Pairing of 8 active electrons in levels of a ring: quasi-spin bounds

Above five frozen levels, the model keeps four levels (m=±5, m=±6, m=±7, m=±8) at ε = 0, 11, 24, 39 (in model units), with room for 2, 2, 2, 2 time-reversed pairs. Of the 8 electrons, one in m=±5 and one in m=±7 stay unpaired (seniority 2), and their fixed energy 24 is left out. With p_j pairs in level j, and S₊ = Σ S_j₊ creating a pair in any state,
H = 22 p₂ + 48 p₃ + 78 p₄ − G S₊S₋, G = 10.
Bound the lowest energy E in this sector.

Bounds are rounded outwards (lower ones down, upper ones up), and the terms that go into them to the safe side. Gaps come from the printed numbers, unless stated otherwise.

Blocking leaves Ω = 1, 2, 1, 2 places for 3 pairs. The levels are quasi-spins 1/2, 1, 1/2, 1, with S_j₊S_j₋ = p_j(Ω_j − p_j + 1). The Fermi sea p = (1, 2, 0, 0) gives E ≤ 44 − 10·(1·1 + 2·1) = 14. The total quasi-spin is ≤ 3, so its Casimir gives S₊S₋ ≤ 3·4 = 12 and E ≥ 44 − 10·12 = −76. The state φ that attains 12 fills each level to 1/2, and has energy (1/2)·248 − 120 ≤ 4.0.

Pair vibrations (RPA). Close the lowest two levels, with three pairs and energy 44. Let b = S_j₋/√Ω_j above and S_j₊/√Ω_j below. Then b†b is at most the number of excitations and [b, b†] ≤ 1, so Bogoliubov's sum of squares for true bosons, if stable, still bounds H from below. Give the bosons the coupling 3.2, and bound the other 6.8 of G by the Casimir. The modes solve
1/z + 2/(z − 22) + 1/(48 − z) + 2/(78 − z) = 1/3.2.
At z = 34.06 the left side is at most 0.02936 + 0.16584 + 0.07174 + 0.04552 < 1/3.2, so this chemical potential is stable, and the roots below that are ≤ 2.73 and 34.06. Their shifts from the closed levels give the zero-point energy, so E ≥ 44 − (2.73 − 0) − (34.06 − 22) − 6.8·12 ≥ −52.4.

Schur complement. The state φ draws 3 of 6 places without replacement, so its energy variance is (3·3/5)·[15440/6 − (248/6)²] ≤ 1556.8. Orthogonal to φ the quasi-spin is ≤ 2, so S₊S₋ ≤ 2·3 and H ≥ 44 − 10·6 = −16. The lower root of (4 − E)(−16 − E) = 1556.8 gives E ≥ −46.8.

Two-level pieces. Write H as a sum of three pieces, each with one step of the spectrum and a share of G, so that E is at least the sum of their minima. With q pairs above level k, a piece is tridiagonal in q, for two quasi-spins that Perron–Frobenius makes maximal.
k | piece | quasi-spins | q | lowest ≥
1 | 22 q − 0.9 S₊S₋ | 1/2, 5/2 | 2 to 3 | 35.57
2 | 26 q − 4.9 S₊S₋ | 3/2, 3/2 | 0 to 3 | −30.43
3 | 30 q − 4.2 S₊S₋ | 2, 1 | 0 to 2 | −33.20
Piece 1 has diagonal (35.9, 57.9) and off-diagonal −0.9·(3). Shifted by −35.57, its pivots are 0.330, 0.24 > 0.
Piece 2 has diagonal (−14.7, −8.3, 17.7, 63.3) and off-diagonal −4.9·(3, 4, 3). Shifted by 30.43, its pivots are 15.7, 8.39, 2.36, 2.0 > 0.
Piece 3 has diagonal (−25.2, −3.6, 34.8) and off-diagonal −4.2·(√12, √12). Shifted by 33.20, its pivots are 8.00, 3.14, 0.59 > 0.
Summing all three, E ≥ −28.1.

Barta. No off-diagonal element of H is positive, so E is at least the least local energy Hψ/ψ of any ψ > 0. With the amplitude Π x_j^p_j on each placement of the 3 pairs, Hψ/ψ = Σ 2ε_j p_j − G[3 + (Σ p_j/x_j)(Σ (Ω_j − p_j) x_j)]. For x = 1, 0.86, 0.5, 0.37, the five lowest of the 10 fillings p and the highest are
(0, 0, 1, 2): 204 − 10·(3 + 7.406·2.72) ≥ −27.5
(1, 2, 0, 0): 44 − 10·(3 + 3.326·1.24) ≥ −27.3
(1, 1, 1, 0): 70 − 10·(3 + 4.163·1.6) ≥ −26.7
(1, 0, 1, 1): 126 − 10·(3 + 5.703·2.09) ≥ −23.2
(1, 0, 0, 2): 156 − 10·(3 + (237/37)·2.22) ≥ −16.2
(0, 2, 0, 1): 122 − 10·(3 + 5.029·1.87) ≥ −2.1
So E ≥ −27.5.

The projected BCS state (S₁₊ + 0.73 S₂₊ + 0.43 S₃₊ + 0.27 S₄₊)³|blocked⟩/3! has a squared norm of about 0.798, the t³ coefficient of (1 + t) (1 + 0.5329 t)² (1 + 0.1849 t) (1 + 0.0729 t)². It has ⟨p⟩ ≈ 0.838, 1.43, 0.384, 0.346 and, from unrounded values, Σ 2ε_j⟨p_j⟩ ≤ 76.94 and ⟨S₊S₋⟩ ≥ 9.7498, so E ≤ 76.94 − 10·9.7498 ≤ −20.55. Barta's least and greatest local energies Hψ/ψ for a converged ψ > 0 (10 components, 10 ms) give −20.70 ≤ E ≤ −20.69, with ⟨p⟩ ≈ 0.837, 1.43, 0.382, 0.350. That upper bound is a gain of 34.69 on the sea, of which this projected state misses 0.40%.

The column G = 10 gives the gap from each lower bound above to −20.69, as a share of that gain. The other two use their own gains, and retuned, unrounded bounds.
method | G = 2.5 | G = 10 | G = 40 | time
Casimir | 1360% | 159% | 26% | <1 ms
bosons | 35% | 91% | 17% | 70 ms
Schur | 1595% | 75% | 0.95% | <1 ms
two-level pieces | 114% | 21% | 0.98% | 20 ms
Barta | 101% | 20% | 1.1% | 10 ms